The anatomy of a DQG certificate for thiophosgene (CSCl₂), (12e, 10o)

The model geometry is planar C2v, with these bond lengths in Å: each C–Cl 1.73; C–S 1.60. Angle: Cl1–C–Cl2 111°. H is the Coulomb Hamiltonian of 12 electrons in the 10 natural orbitals of a ¹A₁ CASSCF/cc-pVDZ solution, with 22 inner orbitals (10 a₁, 2 a₂, 2 b₁, 8 b₂) kept full. This finite model is defined by its integrals in double precision, and its lower bounds say nothing about the continuum.

Orbitals (C2v labels; main atomic weights):
1 (a₁): on S; S 3s 87%
2 (b₁): π(C–Cl); Cl 3p 92%
3 (a₁): σ(C–Cl, C–S); C 2s 44%, S 3p 34%
4 (b₂): σ(C–Cl); Cl 3p 60%, C 2p 39%
5 (a₁): σ(C–Cl, C–S); C 2p 40%, Cl 3p 38%
6 (b₁): π(C–S); S 3p 59%, C 2p 40%
7 (b₁): π*(C–S); C 2p 52%, S 3p 40%
8 (a₁): σ*(C–Cl, C–S); C 2s 42%, Cl 3p 36%
9 (b₂): σ*(C–Cl); C 2p 49%, Cl 3p 33%
10 (a₁): σ*(C–S); C 2p 39%, S 3p 33%

The determinant Φ with occupations |2222220000⟩ lies at −1354.3623 hartree. E is H's lowest singlet eigenvalue, in millihartree (mEh) from there, and −E will be called the correlation energy. Which spin and symmetry blocks of the D, Q and G conditions carry the lower bound, and which squares hold its slack?

Energy bounds are rounded outwards (lower ones down, upper ones up). The gaps and percentages that follow come from the printed numbers, except the channels' shares in Φ and Ψ, which are rounded to add up to 100%.

⟨H⟩ is linear in the one- and two-electron density matrices (the moments), so its minimum under conditions that every state obeys is a lower bound, here certified in interval arithmetic. The minimizing moments are called the optimum. With annihilators a, occupations n = a†a and their total N, ⟨B†B⟩ ≥ 0 for any linear combination B of monomials aa (D), a†a† (Q) or a†a (G). For aaa (T1) or a†aa (T2), the three-electron terms cancel in ⟨B†B + BB†⟩ ≥ 0. T2′ is ⟨B†B + CC†⟩ ≥ 0, where C is of type a†aa and B adds single annihilators to it. The moments are spin-invariant, and obey the sum rules ⟨X(N − 12)⟩ = ⟨XS_z⟩ = 0 for X = 1 or a†a. So the 12 electrons form 21 singlet and 45 triplet pairs, and the 8 holes 10 and 18. The singlet operators are P(p,q) = (a_p↑a_q↓ + a_q↑a_p↓)/√2, P(p,p) = a_p↑a_p↓ and C(p,q) = (a†_p↑a_q↑ + a†_p↓a_q↓)/√2, and the triplets are represented by R(p,q) = a_p↑a_q↑ and M(p,q) = a†_p↑a_q↓. Each condition thus splits into a singlet and a triplet channel, which are matrices with a row for each operator.

Full CI (3,644 ¹A₁ functions) gives a state Ψ with the leading weights |2222220000⟩ 0.918, |2222202000⟩ 0.028, |2212211100⟩ 0.0058, |2222111001⟩ 0.0057, |2221120110⟩ 0.0041, |2220220020⟩ 0.0037 and occupations 1.997, 1.995, 1.974, 1.972, 1.970, 1.922, 0.085, 0.033, 0.026, 0.026. Ψ proves E ≤ −116.365 and is numerically exact, so a lower bound's gap to that is its own slack. DQG gives E ≥ −133.17 in 1.3 s, a gap of 16.805 mEh, or 14% of the correlation energy.

The multipliers found write H − L = Σ w B†B, with L the bound and w ≥ 0 in mEh, up to the sum rules and the spin average. So in Φ the squares add up to −L = 133.17 mEh. These are the largest, with the leading terms of each normalized B (all such details are uncertified).
block | terms of B that annihilate Φ | its other terms | w | ⟨B†B⟩ in Φ | product
G singlet A₁ | 0.46 C(5,10) − 0.44 C(3,8) − 0.40 C(4,9) + … | −0.15 C(7,6) − 0.11 C(9,4) + 0.10 C(1,1) + 0.10 C(10,5) − 0.09 C(3,3) + … | 1302 | 0.056 | 72.9
G singlet A₁ | 0.39 C(5,8) − 0.38 C(4,9) + 0.34 C(8,10) + … | 0.22 C(4,4) + 0.21 C(2,2) − 0.19 C(1,1) − 0.16 C(6,6) − 0.14 C(3,3) + … | 943 | 0.0084 | 7.92
G triplet A₁ | 0.46 M(4,9) − 0.33 M(5,8) − 0.30 M(8,10) + … | −0.06 M(9,4) − 0.05 M(7,6) + 0.05 M(8,5) + 0.04 M(10,5) − 0.03 M(8,3) | 457 | 0.011 | 5.03
Q singlet A₁ | 0.81 P†(1,1) − 0.40 P†(1,3) + 0.21 P†(3,3) + … | 0.07 P†(7,7) + 0.04 P†(10,10) − 0.04 P†(8,10) + 0.02 P†(8,8) + … | 585 | 0.0080 | 4.68
That is 68% of the sum.

In Ψ they add up to the gap, and the bound would be exact if every B annihilated Ψ. These are the largest there.
block | terms of B that annihilate Φ | its other terms | w | ⟨B†B⟩ in Ψ | product
G singlet B₁ | 0.65 C(3,7) + 0.36 C(6,8) + 0.33 C(7,8) + … | 0.05 C(7,3) + 0.03 C(8,6) − 0.03 C(7,5) | 416 | 0.0031 | 1.29
G singlet A₁ | 0.39 C(5,8) − 0.38 C(4,9) + 0.34 C(8,10) + … | 0.22 C(4,4) + 0.21 C(2,2) − 0.19 C(1,1) − 0.16 C(6,6) − 0.14 C(3,3) + … | 943 | 0.0011 | 1.04
G singlet A₁ | 0.46 C(5,10) − 0.44 C(3,8) − 0.40 C(4,9) + … | −0.15 C(7,6) − 0.11 C(9,4) + 0.10 C(1,1) + 0.10 C(10,5) − 0.09 C(3,3) + … | 1302 | 0.00075 | 0.977
G singlet B₂ | 0.55 C(3,9) + 0.42 C(8,9) + 0.40 C(3,4) + … | 0.04 C(9,3) + 0.04 C(8,4) − 0.01 C(9,5) + … | 404 | 0.0019 | 0.768
That is 24% of the sum.

Each channel's share of those two sums, over all its squares before rounding, and the bound without it:
channel | rows | in Φ | in Ψ | E ≥ without it | factor on the gap
D singlet | 55 | 6% | 6% | −136.26 | ×1.18
D triplet | 45 | < 1% | 1% | −133.22 | ×1.00
Q singlet | 55 | 11% | 12% | −142.7 | ×1.57
Q triplet | 45 | < 1% | 10% | −135.06 | ×1.11
G singlet | 100 | 71% | 53% | −716 | ×35.7
G triplet | 100 | 12% | 18% | −141.8 | ×1.51

Without the G singlet, the optimum violates G, for example on orbitals 3, 5 [σ(C–Cl, C–S)], 6 [π(C–S)], 7 [π*(C–S)], 8 [σ*(C–Cl, C–S)] and 10 [σ*(C–S)]. Take B₁ = a†₁₀↑a₅↑, B₂ = a†₆↑a₇↑ and B₃ = a†₃↑a₈↑.
rounded mean of | Ψ | optimum
B₁†B₁ = n₅↑(1−n₁₀↑) = n₅↑ − n₅↑n₁₀↑ | 0.981 | 0.882
B₂†B₂ = (1−n₆↑)n₇↑ = n₇↑ − n₆↑n₇↑ | 0.037 | 0.112
B₃†B₃ = (1−n₃↑)n₈↑ = n₈↑ − n₃↑n₈↑ | 0.007 | 0.108
B₁†B₂ = a†₅↑a₁₀↑a†₆↑a₇↑ = −a†₅↑a†₆↑a₁₀↑a₇↑ | 0.031 | 0.277
B₁†B₃ = a†₅↑a₁₀↑a†₃↑a₈↑ = a†₃↑a†₅↑a₁₀↑a₈↑ | 0.017 | 0.309
B₂†B₃ = a†₇↑a₆↑a†₃↑a₈↑ = −a†₃↑a†₇↑a₈↑a₆↑ | 0.012 | −0.003
For B = B₁ − 2B₂ − 2B₃, the last column gives ⟨B†B⟩ = 0.882 + 4×0.112 + 4×0.108 − 4×0.277 − 4×0.309 − 8×0.003 = −0.606, against 1.061 in Ψ.

Without the Q singlet, the optimum violates Q, for example on orbitals 1 [on S], 6 [π(C–S)] and 7 [π*(C–S)]. Take B₁ = a†₇↑a†₇↓, B₂ = a†₆↑a†₆↓ and B₃ = a†₁↑a†₁↓.
rounded mean of | Ψ | optimum
B₁†B₁ = (1−n₇↑)(1−n₇↓) = 1 − n₇↑ − n₇↓ + n₇↑n₇↓ | 0.947 | 0.937
B₂†B₂ = (1−n₆↑)(1−n₆↓) = 1 − n₆↑ − n₆↓ + n₆↑n₆↓ | 0.030 | 0.032
B₃†B₃ = (1−n₁↑)(1−n₁↓) = 1 − n₁↑ − n₁↓ + n₁↑n₁↓ | 0.001 | 0.002
B₁†B₂ = a₇↓a₇↑a†₆↑a†₆↓ = a†₆↑a†₆↓a₇↓a₇↑ | −0.165 | −0.185
B₁†B₃ = a₇↓a₇↑a†₁↑a†₁↓ = a†₁↑a†₁↓a₇↓a₇↑ | −0.019 | −0.051
B₂†B₃ = a₆↓a₆↑a†₁↑a†₁↓ = a†₁↑a†₁↓a₆↓a₆↑ | 0.004 | −0.008
For B = B₁ + 3B₂ + 3B₃, the last column gives ⟨B†B⟩ = 0.937 + 9×0.032 + 9×0.002 − 6×0.185 − 6×0.051 − 18×0.008 = −0.317, against 0.194 in Ψ.

Without the G triplet, the optimum violates G, for example on orbitals 4 [σ(C–Cl)] and 9 [σ*(C–Cl)]. Take B₁ = a†₄↑a₄↓ and B₂ = a†₉↑a₉↓.
rounded mean of | Ψ | optimum
B₁†B₁ = (1−n₄↑)n₄↓ = n₄↓ − n₄↑n₄↓ | 0.0078 | 0.0036
B₂†B₂ = (1−n₉↑)n₉↓ = n₉↓ − n₉↑n₉↓ | 0.0078 | 0.0007
B₁†B₂ = a†₄↓a₄↑a†₉↑a₉↓ = a†₄↓a†₉↑a₉↓a₄↑ | −0.0046 | −0.0040
In the last column the cross term's size exceeds the Cauchy–Schwarz limit √(0.0036×0.0007) = 0.0016. For B = B₁ + B₂, ⟨B†B⟩ = 0.0036 + 0.0007 − 2×0.0040 = −0.0037, against 0.0064 in Ψ.

Without the D singlet, the optimum violates D, for example on orbitals 6 [π(C–S)], 7 [π*(C–S)] and 9 [σ*(C–Cl)]. Take B₁ = a₆↓a₆↑, B₂ = a₇↓a₇↑ and B₃ = a₉↓a₉↑.
rounded mean of | Ψ | optimum
B₁†B₁ = n₆↑n₆↓ | 0.9521 | 0.9479
B₂†B₂ = n₇↑n₇↓ | 0.0320 | 0.0378
B₃†B₃ = n₉↑n₉↓ | 0.0051 | 0.0060
B₁†B₂ = a†₆↑a†₆↓a₇↓a₇↑ | −0.1652 | −0.1795
B₁†B₃ = a†₆↑a†₆↓a₉↓a₉↑ | −0.0023 | −0.0039
B₂†B₃ = a†₇↑a†₇↓a₉↓a₉↑ | 0.0014 | −0.0104
For B = B₁ + 4B₂ + 4B₃, the last column gives ⟨B†B⟩ = 0.9479 + 16×0.0378 + 16×0.0060 − 8×0.1795 − 8×0.0039 − 32×0.0104 = −0.1513, against 0.2505 in Ψ.

Without the Q triplet, the optimum violates Q, for example on orbitals 2 [π(C–Cl)], 5 [σ(C–Cl, C–S)], 7 [π*(C–S)] and 8 [σ*(C–Cl, C–S)]. Take B₁ = a†₇↑a†₈↑ and B₂ = a†₂↑a†₅↑.
rounded mean of | Ψ | optimum
B₁†B₁ = (1−n₇↑)(1−n₈↑) = 1 − n₇↑ − n₈↑ + n₇↑n₈↑ | 0.9426 | 0.9377
B₂†B₂ = (1−n₂↑)(1−n₅↑) = 1 − n₂↑ − n₅↑ + n₂↑n₅↑ | 0.0004 | 0.0002
B₁†B₂ = a₈↑a₇↑a†₂↑a†₅↑ = a†₂↑a†₅↑a₈↑a₇↑ | −0.0175 | −0.0265
In the last column the cross term's size exceeds the Cauchy–Schwarz limit √(0.9377×0.0002) = 0.0137. For B = B₁ + 24B₂, ⟨B†B⟩ = 0.9377 + 576×0.0002 − 48×0.0265 = −0.2191, against 0.3330 in Ψ.

Dropping a single symmetry block of G gives these lower bounds, and factors on the gap.
symmetry | rows | singlet | triplet
A₁ | 38 | −716 (×35.7) | −141.2 (×1.48)
A₂ | 12 | −134.12 (×1.06) | −133.17 (×1.00)
B₁ | 30 | −139.6 (×1.38) | −133.60 (×1.03)
B₂ | 20 | −143.3 (×1.60) | −134.28 (×1.07)

Adding three-index channels to DQG, one at a time:
added | rows | E ≥ | gap closed | seconds
T1 doublet | 330 | −123.61 | 57% | 2.0
T1 quartet | 120 | −131.08 | 12% | 1.2
T2′ doublet | 1010 | −116.990 | 96% | 13
T2′ quartet | 450 | −123.19 | 59% | 2.7
all four | 1910 | −116.990 | 96% | 18